A quantum dot of 18 unit cubes in three layers

Layer 1:
· · · ·
A B · ·
C D E F
G H I ·

Layer 2:
J · · ·
K · · ·
L M · ·
N O P ·

Layer 3:
· · · ·
· · · ·
Q R · ·
· · · ·

Layers are stacked along z, with x to the right and y up the page. Bound the lowest eigenvalue λ of the continuum −∇² in the union of A to R, with ψ = 0 on its surface. How much does λ rise when one cube is removed?

Bounds, including those on each rise, are rounded outwards (lower ones down, upper ones up). Gaps and rises come from the printed bounds.

Enlarging the dot lowers λ, so the enclosing 4×4×3 box gives λ ≥ π²(1/16 + 1/16 + 1/9) ≥ 2.330. The ball of the same volume 18, with a radius just under 1.6258, lies lower too (Faber–Krahn), so λ ≥ π²/1.6258² ≥ 3.733. Along a wall-to-wall chord of length ℓ, the kinetic energy is at least π²/ℓ² per unit probability. Summed over the axis-parallel chords through a point, 1/ℓ² is 1/16 + 1/9 + 1/9 = 41/144 in C and D; 1/16 + 1/9 + 1/4 = 61/144 in L and N; 1/9 + 1/9 + 1/4 = 17/36 in G and H; 1/9 + 1/4 + 1/4 = 11/18 in A, I, M and O; 1/16 + 1/4 + 1 = 21/16 in E and K; 1/9 + 1/4 + 1 = 49/36 in B, P, Q and R; and no less in F and J. So λ ≥ 41π²/144 ≥ 2.810.

A plane section, which costs at least its own lowest level (certified separately), can replace two of the chords. Each cube then pays for its section and for the chord normal to it.

normal | sections and their lower bounds | a cheapest cube | λ ≥
x | ACGJKLNQ 3.20; BDHMOR 4.47; EIP 9.58; F 19.73 | C: 3.20 + π²/16 | 3.81
y | CDEFLMQR 3.47; GHINOP 3.56; ABK 9.58; J 19.73 | L: 3.47 + π²/16 | 4.08
z | ABCDEFGHI 2.69; JKLMNOP 4.48; QR 12.33 | C: 2.69 + π²/9 | 3.78

The inscribed 2×2×2 box CDGHLMNO gives λ ≤ 3π²/4 ≤ 7.403. A better trial state mixes the normalized ground states of four boxes, each extended by zero: u₁ on CDGHLMNO (2×2×2, level 7.403), u₂ on ABCDGH (2×3×1, level 13.44), u₃ on ACGKLN (1×3×2, level 13.44) and u₄ on CDLMQR (2×1×3, level 13.44). Where they overlap, (∫uᵢuⱼ, ∫∇uᵢ·∇uⱼ) is (0.486, 2.94) for u₁u₂, u₁u₃ and u₁u₄; (0.360, 2.18) for u₂u₃; (0.256, 1.20) for u₂u₄; (0.348, 1.63) for u₃u₄. These are rounded to the safe side, and ψ = 10u₁ + u₂ + u₃ + u₄ has ∫ψ² ≥ 134.088 and ∫|∇ψ|² ≤ 967.04, so λ ≤ 7.212.

Hersch's method gives each shared face its own number p, and adds p∫ψ² over that face to the energy on one side and −p∫ψ² on the other, which changes nothing in total. Each cube then separates into intervals with these Robin coefficients at their ends (∞ at walls), and λ is at least the lowest cube's level. The table gives each interval's two coefficients and its ground state, with rounded constants and coordinates measured within the cube, and adds up the exact levels, each rounded down.

cube | x ends: ground state | y | z | level ≥
A | (∞, 0.6): sin(1.88x) | (−1.3, ∞): sinh(0.978(1−y)) | (∞, 0.5): sin(1.84z) | 3.53 − 0.96 + 3.37 = 5.94
B | (−0.6, ∞): sin(1.05(1−x)) | (−2.3, ∞): sinh(2.25(1−y)) | (∞, ∞): sin(πz) | 1.10 − 5.06 + 9.86 = 5.90
C | (∞, −0.1): sin(1.50x) | (0.3, 1.3): cos(1.12y − 0.26) | (∞, 0): sin(πz/2) | 2.26 + 1.25 + 2.46 = 5.97
D | (0.1, 2.2): sin(1.17(1−x) + 0.49) | (0.1, 2.3): sin(1.18(1−y) + 0.47) | (∞, 0.4): sin(1.79z) | 1.36 + 1.39 + 3.20 = 5.95
E | (−2.2, 3.7): sinh(2.19(1−x) + 0.68) | (−0.6, ∞): sin(1.05(1−y)) | (∞, ∞): sin(πz) | −4.78 + 1.10 + 9.86 = 6.18
F | (−3.7, ∞): sinh(3.70(1−x)) | (∞, ∞): sin(πy) | (∞, ∞): sin(πz) | −13.66 + 9.86 + 9.86 = 6.06
G | (∞, −0.2): sin(1.43x) | (∞, −0.3): sin(1.35y) | (∞, −0.2): sin(1.43z) | 2.05 + 1.82 + 2.05 = 5.92
H | (0.2, 1.4): cos(1.09x − 0.18) | (∞, −0.1): sin(1.50y) | (∞, 0): sin(πz/2) | 1.18 + 2.26 + 2.46 = 5.90
I | (−1.4, ∞): sinh(1.14(1−x)) | (∞, 0.6): sin(1.88y) | (∞, 0.7): sin(1.92z) | −1.31 + 3.53 + 3.68 = 5.90
J | (∞, ∞): sin(πx) | (−3.7, ∞): sinh(3.70(1−y)) | (∞, ∞): sin(πz) | 9.86 − 13.66 + 9.86 = 6.06
K | (∞, ∞): sin(πx) | (−2.3, 3.7): sinh(2.29(1−y) + 0.72) | (−0.5, ∞): sin(1.17(1−z)) | 9.86 − 5.24 + 1.35 = 5.97
L | (∞, 0.1): sin(1.63x) | (0.5, 2.3): sin(1.38(1−y) + 0.54) | (0, 2.6): cos(1.15z) | 2.66 + 1.90 + 1.33 = 5.89
M | (−0.1, ∞): sin(1.50(1−x)) | (0.3, ∞): sin(1.74(1−y)) | (−0.4, 2.4): sin(0.783(1−z) + 0.32) | 2.26 + 3.03 + 0.61 = 5.90
N | (∞, −0.3): sin(1.35x) | (∞, −0.5): sin(1.17y) | (0.2, ∞): sin(1.69(1−z)) | 1.82 + 1.35 + 2.85 = 6.02
O | (0.3, 2.2): sin(1.28(1−x) + 0.53) | (∞, −0.3): sin(1.35y) | (0, ∞): cos(πz/2) | 1.62 + 1.82 + 2.46 = 5.90
P | (−2.2, ∞): sinh(2.14(1−x)) | (∞, ∞): sin(πy) | (−0.7, ∞): sin(0.921(1−z)) | −4.58 + 9.86 + 0.84 = 6.12
Q | (∞, 0.2): sin(1.69x) | (∞, ∞): sin(πy) | (−2.6, ∞): sinh(2.57(1−z)) | 2.85 + 9.86 − 6.61 = 6.10
R | (−0.2, ∞): sin(1.43(1−x)) | (∞, ∞): sin(πy) | (−2.4, ∞): sinh(2.36(1−z)) | 2.05 + 9.86 − 5.56 = 6.35

Hence λ ≥ 5.89, set by L, which beats the planes' 4.08. Subdividing tightens this. Each row below uses the optimal p on its grid for the lower bound, and Rayleigh–Ritz with piecewise triquadratic functions for the upper one. Graded parts grow as 1:3:5 from both ends.

parts per side | numbers p | functions | lower | upper | gap/upper | time
1 | 27 | 57 | 5.95 | 6.54 | 9.0% | 10 ms
2 equal | 324 | 763 | 6.10 | 6.42 | 5.0% | 50 ms
4 equal | 3024 | 7575 | 6.23 | 6.39 | 2.5% | 0.8 s
4 graded | 3024 | 7575 | 6.27 | 6.38 | 1.7% | 0.9 s
6 graded | 10692 | 27347 | 6.313 | 6.366 | 0.83% | 9.7 s

Removing a cube can only raise λ. The same method encloses the new level, here for seven of the cubes, favouring the well-occupied ones, beside the (uncertified) probability that each held before. Rises are measured from [6.313, 6.366].

removed | probability | lower | upper | rise
C | 13% | 8.48 | 8.79 | 33% to 40%
D | 15% | 9.13 | 9.44 | 43% to 50%
G | 7.7% | 7.88 | 8.22 | 23% to 31%
I | 1.0% | 6.494 | 6.592 | 2.0% to 4.5%
L | 14% | 8.53 | 8.78 | 33% to 40%
M | 14% | 9.36 | 9.60 | 47% to 53%
O | 11% | 8.36 | 8.61 | 31% to 37%